An image state outside a metal in a parallel magnetic field

The image charge is 1, and its plane lies β = 1 behind the wall, so v = 0.25/(z + 1). In atomic units H = −½ d²/dz² + V on the continuum z > 0, with a hard wall at 0 and V = −v + 0.00005z², for B = 0.01 and an orbit centred on the wall. Enclose E, the lowest level.

Bounds are rounded outwards (lower ones down, upper ones up), and coefficients so as to lower each tangent and raise the parabola. Gaps and percentages come from the printed numbers.

Near 0, v ≈ 0.25 − 0.25z, and far out v ≈ 0.25/z − 0.25/z². Since V ≥ −0.25/z, the Coulomb level with no nodes, n = 1, gives E ≥ −0.25²/(2·1²) = −1/32. V is convex in 1/z, so it lies above its tangent at z = 5.2, −0.00245 − 0.19/z. Hence E ≥ −0.00245 − 0.19²/(2·1²) ≥ −0.0205. V is concave in z², so it lies below the parabola −0.0377 + 0.0002078z² that touches at z = 8.6. Its frequency is ω = √0.0004156, so E ≤ −0.0377 + 1.5ω ≤ −0.00712.

The positive function ψ = z (z + 8.9)^(1.869) exp(−0.31z) has
  Hψ/ψ = V − 0.04805 + 0.1/z + 0.78939/(z + 8.9) − 0.8120805/(z + 8.9)².
Interval arithmetic shows that this exceeds −0.0165 everywhere, so by Barta's theorem E does too.
Some values, each from the unrounded v:
z | z·v | V | tangent | parabola | Hψ/ψ
0.2 | 0.0417 | −0.208 | −0.952 | −0.0377 | 0.321
0.7 | 0.103 | −0.147 | −0.274 | −0.0376 | 0.0212
2 | 0.167 | −0.0831 | −0.0975 | −0.0369 | −0.0156
4 | 0.200 | −0.0492 | −0.0500 | −0.0344 | −0.0159
5 | 0.208 | −0.0404 | −0.0405 | −0.0325 | −0.0159
7 | 0.219 | −0.0288 | −0.0296 | −0.0275 | −0.0161
10 | 0.227 | −0.0177 | −0.0215 | −0.0169 | −0.0163
20 | 0.238 | 0.00810 | −0.0120 | 0.0454 | −0.00861
40 | 0.244 | 0.0739 | −0.00720 | 0.295 | 0.0442

Temple's E ≥ ⟨H⟩ − variance/(ρ − ⟨H⟩) needs a floor ρ under all but one level. The tangent at z = 11, with n = 2, gives 0.01641 − 0.3432²/(2·2²) ≥ 0.00168. That is used as ρ. The trial φ = z (1 + 0.29z)exp(−0.29z) has Hφ = z (0.12615 − 0.0121945z)exp(−0.29z) + Vφ, so ⟨H⟩ ≈ 0.01802 − 0.03692 + 0.00344 = −0.01546, the first term being kinetic, with variance 1.05e-5. Subtracting 1.05e-5/0.0171 gives E ≥ −0.01608.

Lehmann's and Ritz's bounds from z (1 + αz)exp(−αz), with a geometric sequence of α chosen afresh in each row. The moments (uncertified) are Ritz's, and the variance is that of the mixture with the highest Temple bound. Gaps are relative to the last ⟨v⟩.
functions | first α | ratio | ⟨z⟩ | ⟨v⟩ | variance | lower | upper | gap/⟨v⟩ | seconds, given the α
1 | 0.29 | – | 7.39 | 0.0369 | 1.1e-5 | −0.01608 | −0.01546 | 0.017 | 0.01
2 | 0.28 | 3 | 7.55 | 0.0366 | 2.4e-6 | −0.01558 | −0.01543 | 0.0040 | 0.01
3 | 0.33 | 1.3 | 7.31 | 0.0372 | 4.2e-7 | −0.015527 | −0.015501 | 7.0e-4 | 0.1
5 | 0.2 | 1.5 | 7.30 | 0.0372 | 3.2e-7 | −0.015521 | −0.015503 | 4.8e-4 | 0.02
8 | 0.3 | 1.2 | 7.30 | 0.0372 | 1.2e-9 | −0.015505249 | −0.015505180 | 1.9e-6 | 0.03
12 | 0.2 | 1.2 | 7.30 | 0.0372 | 2.9e-11 | −0.0155051882 | −0.0155051864 | 4.8e-8 | 0.05

So −0.0155051882 ≤ E ≤ −0.0155051864. Half of the variance comes from z < 0.95 with one function, and from z < 1.6 with 12. Relative to ⟨v⟩, the earlier lower bounds fall short of the best upper one by 42% (Coulomb), 13% (tangent) and 2.7% (Barta).

Varying β:
β | tangent | parabola | lower | upper
0.35 | −0.02587 | −0.00914 | −0.021878 | −0.021877
0.7 | −0.02264 | −0.00799 | −0.017925 | −0.017924
1 | −0.0205 | −0.00712 | −0.015506 | −0.015505
1.4 | −0.01824 | −0.00608 | −0.013034 | −0.013032
2.8 | −0.01297 | −0.00334 | −0.007574 | −0.007573